How low can the lattice energy of rigid-ion Ca₂ZrO₄ be, over all crystal structures?

Ions are modelled as classical hard spheres with central point charges: Ca²⁺ of radius 1 Å, Zr⁴⁺ of radius 0.75 Å and O²⁻ of radius 1.4 Å. Two ions that don't overlap have the energy Z_i Z_j/r, with r in Å, so the unit is e²/(4πε₀ Å), about 14.4 eV. The radii only define a model, which needn't reproduce a real compound. Bound E₀, the infimum of the Ewald energy per formula unit over all periodic arrangements with the composition Ca₂ZrO₄, at any density and with any cell.

Bounds are rounded outwards (lower ones down, upper ones up), and the separate crystals' energies up. Gaps come from the printed bounds, as does the final percentage saved, which is rounded up.

Onsager spreads each charge over its ion's surface. By Newton's theorem no pair energy changes, and the total with the self-energies Z²/(2R) is a nonnegative field energy. So E₀ ≥ −(8/1 + 16/0.75 + 16/1.4)/2 ≈ −(8 + 21.3333 + 11.4286)/2 ≥ −20.39. Shells of like sign may overlap, since that only lowers their repulsion. So the cations' shells can grow by δ if the anions' shrink by δ. The best δ solves 8/(1 + δ)² + 16/(0.75 + δ)² = 16/(1.4 − δ)², and δ = 0.4 gives E₀ ≥ −(8/1.4 + 16/1.15 + 16/1)/2 ≈ −(5.7143 + 13.913 + 16)/2 ≥ −17.82.

The contact distances are Ca–Ca 2, Ca–Zr 1.75, Ca–O 2.4, Zr–Zr 1.5, Zr–O 2.15, O–O 2.8, and the radius ratios are 0.71 and 0.54. Each structure type (or its antitype) below has its free parameters tuned within a range and is shrunk until ions touch. Only the nearest shells are listed.
type | O around Ca | O around Zr | touching, to 0.5% | volume (Å³) | E, at most
K₂NiF₄ (c/a = 2.94) | 1 at 2.40, 4 at 2.79 | 6 at 2.15, 16 at 4.81 | Ca–O, Zr–O | 117 | −14.153
spinel | 6 at 2.40, 2 at 4.16 | 4 at 2.15, 12 at 4.04 | Ca–O, Zr–O | 115 | −14.087
The first is I4/mmm with a = 4.305 and c/a = 2.938, Ca at (0, 0, 0.36), Zr at (0, 0, 0), O at (0, 1/2, 0) and (0, 0, 0.17). Separate crystals, 2 CaO (rock salt type, −2.9126 each) + ZrO₂ (rutile type, −8.9273), give −14.752, which is lower.
The K₂NiF₄ type lies 3.667 above the better smearing bound. No shells overlap in it, so all of that is field energy.

More generally, replace each pair energy by a smooth h_ij(r) that is no larger beyond contact. If the matrix of Fourier transforms ĥ_ij(k) is positive semidefinite, the sum of h over all pairs and self-pairs is a sum of squares over k, so E₀ ≥ −[2h_CaCa(0) + h_ZrZr(0) + 4h_OO(0)]/2. A semidefinite program takes h_ij as a Gaussian-smoothed pair energy plus a polynomial in r² times a Gaussian, and interval arithmetic verifies it. Its dual is the relaxed optimum, a set of neighbour shells (uncertified, and counted only above 0.02 neighbours) that no crystal need have. Gaps are relative to the best lattice energy found.
method | O touching Ca | O touching Zr | h_CaCa(0), h_ZrZr(0), h_OO(0) | lower bound | gap | seconds (per Gaussian width)
ionic radii | – | – | 4.000, 21.333, 2.857 | −20.39 | 38% | –
shifted radii | – | – | 2.857, 13.913, 4.000 | −17.82 | 21% | –
degree 3 | 6.21 | 11.7 | 2.512, 11.640, 3.897 | −16.13 | 9.3% | 0.4
degree 7 | 4.93 | 11.2 | 2.3026, 10.8447, 4.0126 | −15.751 | 6.8% | 0.8
degree 15 | 4.98 | 10.9 | 2.3087, 10.8475, 3.9874 | −15.708 | 6.5% | 1.4
degree 23 | 4.98 | 10.9 | 2.308, 10.845, 3.988 | −15.707 | 6.5% | 2.6
So −15.707 ≤ E₀ ≤ −14.752.

nearest shells | relaxed optimum | K₂NiF₄ type
Ca around Ca | 2.05 at 3.68, 1.58 at 5.05 | 1 at 3.54, 4 at 4.12
Zr around Ca | 4.55 at 3.42, 0.46 at 4.75 | 4 at 3.52, 1 at 4.55
O around Ca | 4.98 at 2.40, 4.72 at 3.97 | 1 at 2.40, 4 at 2.79
Zr around Zr | 8.75 at 3.16, 2.42 at 4.44 | 4 at 4.30, 4 at 6.09
O around Zr | 10.9 at 2.15, 11.2 at 3.68 | 6 at 2.15, 16 at 4.81
O around O | 11 at 2.80, 15.4 at 4.29 | 6 at 3.04, 2 at 3.66
Without the hard cores between like charges, the bound falls to −15.92, and the optimum has O–O pairs at 2.63.

So forming Ca₂ZrO₄ from the separate crystals above can save at most 6.5% of their lattice energy.